A moment bootstrap for the spinless t–V model on a chain with four-rings and five sites per cell at n = 1/2

Spinless fermions move on an infinite one-dimensional lattice with sites A, B, C, D and E in each cell. Each cell's bonds, with the far end's cell offset in brackets, are of four types:
  α: A–B, A–C
  β: B–D, B–E, C–D, C–E
  γ: A–A(1)
  δ: B–C(1)
Coordination numbers are 4 for A, B and C, and 2 for D and E.

  H = Σ_bonds [−t T_ij + V q_i q_j],

with T_ij = c†_i c_j + h.c. and q_i = n_i − ½. Here t = 1 and V = 4. There are n = 1/2 fermions per site, or 5/2 per cell, and e is the ground-state energy per site. Which families of operators raise the lower bound on e most?

Bounds on e are rounded outwards (lower ones down, upper ones up), and a tiny safety margin can shift even round values. Gaps and percentages come from the rounded bounds.

For any operators O_a, the matrix ⟨O_a† O_b⟩ is positive semidefinite. The expectation values (moments) of a ground state averaged over the symmetries of H, particle–hole included, obey this. So the least energy of all symmetric moments that do, and that have the given density, is a lower bound, which a sum of squares certifies. Sites are named by position, so B1 is site B of cell 1. The equations of motion
  [c(A1), H] = −[c(A0) + c(B1) + c(C1) + c(A2)] + 4 [q(A0) + q(B1) + q(C1) + q(A2)] c(A1),
  [c(B0), H] = −[c(A0) + c(D0) + c(E0) + c(C1)] + 4 [q(A0) + q(D0) + q(E0) + q(C1)] c(B0),
  [c(D0), H] = −[c(B0) + c(C0)] + 4 [q(B0) + q(C0)] c(D0)
suggest which O to try.

Positive density matrices on single bonds, kept throughout, give e ≥ −3.20001. At that optimum the amplitudes g = ⟨c†_i c_j⟩ around site A have Σg² = 4 × 0.500² ≈ 1.000, above Pauli's limit ⟨n⟩(1 − ⟨n⟩) = 0.500 × 0.500 ≈ 0.250. Operators are taken from windows: those of radius 0 to 8, counted in bonds, around the site D0 hold 1, 3, 7, 13, …, 43 and 53 sites. Taking as O every c_i and c†_i in the largest window gives −2.27420. With windows of radius 0, 1, 2, 3, 5 and 8 this bound is −3.20001, −2.96569, −2.40001, −2.29640, −2.27799 and −2.27420.

Upper bounds come from trial states. Uncorrelated sites, filled at random, have energy 0. A Hartree–Fock state in a doubled cell (densities that differ by up to 0.95 on equivalent sites) gives e ≤ −1.75655. A matrix-product state of bond dimension 16 gives e ≤ −1.75703. A gap is the distance from a lower bound to −1.75703, relative to the energy 1.75703 gained over the uncorrelated sites.

Each round now tries every remaining family and keeps the best. One-site operators fill the window of radius 6, and the others that of radius 5, which has 32 bonds. Here a pair i, j is a bond; a triple i, j, k is any three connected sites; l is two bonds from i. Adjoints are included. The 7-site ρ is the density matrix of the sites A0 B0 C0 D0 E0 A1 C1. A ground state also has ⟨[H, O]⟩ = 0, which is tried for number-conserving O of low degree whose equation needs no new moments. Trials above a size limit were skipped. Each entry is the rise of the rounded lower bound, in percent of the distance 0.51717 from −2.27420 to the upper bound, and 0 stands for anything under 0.05.
family | new moments at first | round 1 | round 2 | round 3 | round 4 | round 5
{n_i, c†_i c_j} | 227 | 73.8 | 2.0 | 0.6 | kept | kept
c_i c_j | 87 | 0 | 0 | 0 | 0 | 0
q_i c_j | 321 | 94.2 | kept | kept | kept | kept
q_i q_j | 84 | 0 | 0 | 0 | 0 | not tried
c_i c_j c_k | 242 | 0 | 1.5 | 0.1 | 0.1 | not tried
c†_i c_l | 388 | 0 | 0 | 0 | 0.5 | kept
7-site ρ | 462 | 92.7 | 4.2 | kept | kept | kept
⟨[H, O]⟩ = 0 | 0 | no equations | 0 | 0.2 | 0.4 | 0.2
Once q_i c_j is in, the gain from c_i c_j c_k grows from 0% to 1.5%. Once {n_i, c†_i c_j} is in, the gain from c†_i c_l grows from 0% to 0.5%. Most of what 7-site ρ offered in round 1 is also supplied by q_i c_j. Most of what {n_i, c†_i c_j} offered in round 1 is also supplied by q_i c_j.

In the ladder each row adds to those above it. The last columns are some uncertified means at one optimum. Sums and limits use their unrounded values.
added | moments | largest matrix | seconds for this solve alone | lower bound | gap | T_ij on α | T_ij on β | q_i q_j on β | T_ij on γ | T_ij on δ | Σg² | Pauli's limit
bonds only | 8 | 2 | <0.1 | −3.20001 | 82% | 1.000 | 1.000 | −0.250 | 1.000 | 1.000 | 1.000 | 0.250
c_i | 58 | 53 | <0.1 | −2.27420 | 29% | 0.270 | 0.440 | −0.250 | 0.549 | 0.522 | 0.187 | 0.250
q_i c_j | 379 | 117 | 0.5 | −1.78704 | 1.7% | 0.161 | 0.268 | −0.228 | 0.216 | 0.147 | 0.036 | 0.250
7-site ρ | 799 | 117 | 0.8 | −1.76509 | 0.46% | 0.153 | 0.228 | −0.229 | 0.197 | 0.162 | 0.031 | 0.250
{n_i, c†_i c_j} | 989 | 117 | 1 | −1.76202 | 0.28% | 0.150 | 0.228 | −0.229 | 0.186 | 0.160 | 0.029 | 0.250
c†_i c_l | 1500 | 200 | 6 | −1.75951 | 0.14% | 0.147 | 0.224 | −0.230 | 0.176 | 0.159 | 0.026 | 0.250
⟨[H, O]⟩ = 0 | 1500 | 200 | 6 | −1.75866 | 0.093% | 0.145 | 0.222 | −0.230 | 0.164 | 0.160 | 0.024 | 0.250
all the others at once | 1889 | 232 | 9 | −1.75850 | 0.084% | 0.145 | 0.222 | −0.230 | 0.167 | 0.159 | 0.024 | 0.250

From the bound −1.75866 after round 5, leaving out 7-site ρ costs 0.00800; {n_i, c†_i c_j} costs 0.00523; c†_i c_l costs 0.00111; ⟨[H, O]⟩ = 0 costs 0.00085; c_i costs 0.00042; q_i c_j costs 0.00021.

Result: −1.75850 ≤ e ≤ −1.75703, a gap of 0.084%.